Charge transfer with four strictly correlated electrons on 7 sites of a triangular lattice

A finite lattice model has four electrons, at most one per site. Along two unit vectors at 60°, the sites are A (2,0), B (1,1), C (2,1), D (3,1), E (0,2), F (1,2), G (2,2):

    A
   B C D
  E F G

The Coulomb pair energy 100/r is rounded to w = 100, 58, 50, 38 at squared distances r² = 1, 3, 4, 7. For 0 ≤ x ≤ 0.9 the mean occupations are ρ = A 0.7, B 0.5, C 0.1 + x, D 0.7, E 0.7, F 0.3, G 1 − x. A plan is a mixture of configurations (lists of occupied sites) with these means, and V(x) is the least mean repulsion of any plan.

The pair energies are
    B   C   D   E   F   G
A 100 100  58  50  58  50
B     100  50 100 100  58
C         100  58 100 100
D              38  58 100
E                 100  50
F                     100

Lower bounds. For a potential u on the sites, let c be the least of repulsion minus summed u over the 35 configurations. Averaging over a plan gives V(x) ≥ c + Σ u_i ρ_i(x), a line of slope u_C − u_G. Each u below is optimal at the stated x, and a configuration that attains c is in brackets.
1. At x = 0, u = (12, 62, 74, 12, 0, 70, 54) has c = 424 − 156 = 268 (ABDF) and Σuρ = 130.2 + 20x, so V ≥ 398.2 + 20x.
2. At x = 0.9, u = (50, 92, 134, 0, 0, 62, 4) has c = 558 − 338 = 220 (ABCF) and Σuρ = 117 + 130x, so V ≥ 337 + 130x.
3. Lines 1 and 2 cross at x ≈ 0.56, where u = (20, 62, 104, 42, 0, 62, 46) has c = 424 − 186 = 238 (ABDF) and Σuρ = 149.4 + 58x, so V ≥ 387.4 + 58x.
4. Lines 1 and 3 cross at x ≈ 0.28, where u = (12, 62, 96, 34, 0, 70, 54) has c = 424 − 178 = 246 (ABDF) and Σuρ = 147.8 + 42x, so V ≥ 393.8 + 42x.
5. Lines 3 and 4 cross at x = 0.4, where u = (12, 62, 96, 34, 0, 62, 46) has c = 424 − 170 = 254 (ABDF) and Σuρ = 137.4 + 50x, so V ≥ 391.4 + 50x.

Upper bounds. At both ends, and wherever the highest line changes, a plan attains it:
x = 0: 0.4 ADEG + 0.2 ABFG + 0.2 BDEG + 0.1 ACEG + 0.1 BDFG costs 0.4·346 + 0.2·466 + 0.2·396 + 0.1·408 + 0.1·466 = 398.2.
Lines 1 and 4, x = 4.4/22 = 0.2: 0.3 ACEG + 0.2 ABDF + 0.2 ADEG + 0.2 BDEG + 0.1 BDFG costs 0.3·408 + 0.2·424 + 0.2·346 + 0.2·396 + 0.1·466 = 402.2.
Lines 4 and 5, x = 2.4/8 = 0.3: 0.3 ACEG + 0.2 ABDF + 0.2 ADEG + 0.2 BDEG + 0.1 BCDF costs 0.3·408 + 0.2·424 + 0.2·346 + 0.2·396 + 0.1·508 = 406.4.
Lines 5 and 3, x = 4/8 = 0.5: 0.3 ACEG + 0.2 ABDF + 0.2 ADEG + 0.2 BCDE + 0.1 BCDF costs 0.3·408 + 0.2·424 + 0.2·346 + 0.2·446 + 0.1·508 = 416.4.
Lines 3 and 2, x = 50.4/72 = 0.7: 0.3 ACEG + 0.2 ABDF + 0.2 ACDE + 0.2 BCDE + 0.1 BCDF costs 0.3·408 + 0.2·424 + 0.2·404 + 0.2·446 + 0.1·508 = 428.
x = 0.9: 0.4 ACDE + 0.2 ABCF + 0.2 BCDE + 0.1 ACEG + 0.1 BCDF costs 0.4·404 + 0.2·558 + 0.2·446 + 0.1·408 + 0.1·508 = 454.
Mixing neighbouring plans attains it in between, so V is exact throughout. Its greatest sag below its end-to-end chord is 13.6, and relative to that the largest gap was 76% with 2 lines, 14% with 3 and 5.9% with 4.

At a kink two potentials are optimal, so their difference stops a combination of counts n from fluctuating:
x | slope | in every optimal plan
0.2 | 20 → 42 | n(CD) = 1
0.3 | 42 → 50 | n(FG) = 1
0.5 | 50 → 58 | n(ACD) = 2
0.7 | 58 → 130 | 12n(DG) + 5n(EF) = 17
For any bias b between 58 and 130, V(x) − bx is least at x = 0.7.